Stability against breakup of charges (−2, +3, +3, −2) of masses (5, 1.5, 1.5, 1)

Four point charges move in continuous three-dimensional space, with H = Σ pᵢ²/2mᵢ + Σᵢ<ⱼ qᵢqⱼ/rᵢⱼ and ħ = 1. Particles 1 to 4 have charges −2, +3, +3, −2 and masses 5, 1.5, 1.5, 1. E is the bottom of the spectrum, at zero total momentum, with identical particles symmetric in space. Labels such as 12 name groups of particles. Is there a bound state, and by how much?

All bounds are rounded outwards (lower ones down, upper ones up). Percentages come from the printed numbers and, except the first trial function's, are rounded down.

By the HVZ theorem the continuum starts at the lowest breakup into two fragments. A trial energy proves binding only against lower bounds on those. A fragment with no attraction counts as 0, and a pair with attraction −g/r and ν = 1/mᵢ + 1/mⱼ has −g²/(2ν). Triples are bounded below by a verified local energy (Barta) or by their pairs. Upper bounds come from Gaussians or from their own breakups. Rounded outwards:
12, 13: g = 6, ν = 13/15, energy [−20.770, −20.769]
24, 34: g = 6, ν = 5/3, energy −10.8
123: [−20.802, −20.769], not shown to be below its pair 12
124, 134: [−22.778, −22.725], at least 9.4% below its pair 12
234: [−10.818, −10.800], not shown to be below its pair 24

The breakups, up to symmetry, are:
fragments | their charges | energy
12 + 34 | +1, +1 | [−31.570, −31.569]
124 + 3 | −1, +3 | [−22.778, −22.725]
123 + 4 | +4, −2 | [−20.802, −20.769]
234 + 1 | +4, −2 | [−10.818, −10.800]
14 + 23 | −4, +6 | 0
The lowest is 12 + 34.

A first trial function is exp(−Σ aᵢⱼrᵢⱼ²), with a₁₂ = a₁₃ = 4.2, a₂₄ = a₃₄ = 1.7 and the rest zero. Its kinetic energy is (3/2)Σaν ≈ (3/2)(2 × 4.2 × 13/15 + 2 × 1.7 × 5/3) ≈ 19.4. Each ⟨1/r⟩ is √(8/(πΩ)), where Ω is the pair's resistance in a network of conductances aᵢⱼ: Ω₁₂ = Ω₁₃ = 0.2038, Ω₁₄ = 0.4132, Ω₂₃ = 0.3390, Ω₂₄ = Ω₃₄ = 0.3789. The potential energy is −12 × 3.535 + 4 × 2.483 + 9 × 2.741 − 12 × 2.592 ≈ −38.9. The total, about −19.5, is 38% short of −31.570.

Sums of such Gaussians, symmetrized and with every aᵢⱼ locally optimized as a random search adds terms, under a growing cap on their widths, give in ball arithmetic the upper bounds U. Margins are relative, and rounded down.
Gaussians | U | margin below −31.570 | seconds
1 | −26.4 | −16.4% | 0.04
3 | −30.3 | −4.03% | 0.2
8 | −31.2 | −1.18% | 0.5
20 | −31.428 | −0.450% | 1.2
60 | −31.491 | −0.251% | 2.4
200 | −31.544 | −0.0824% | 9.6

The best U stays 0.025 above the fragments' upper bound, with ⟨r₁₄⟩ = 46 in the last trial state. So no binding is found, though these bounds don't exclude it. A separate splitting of H into triples gives E ≥ −35.50, so the binding energy is at most 3.94.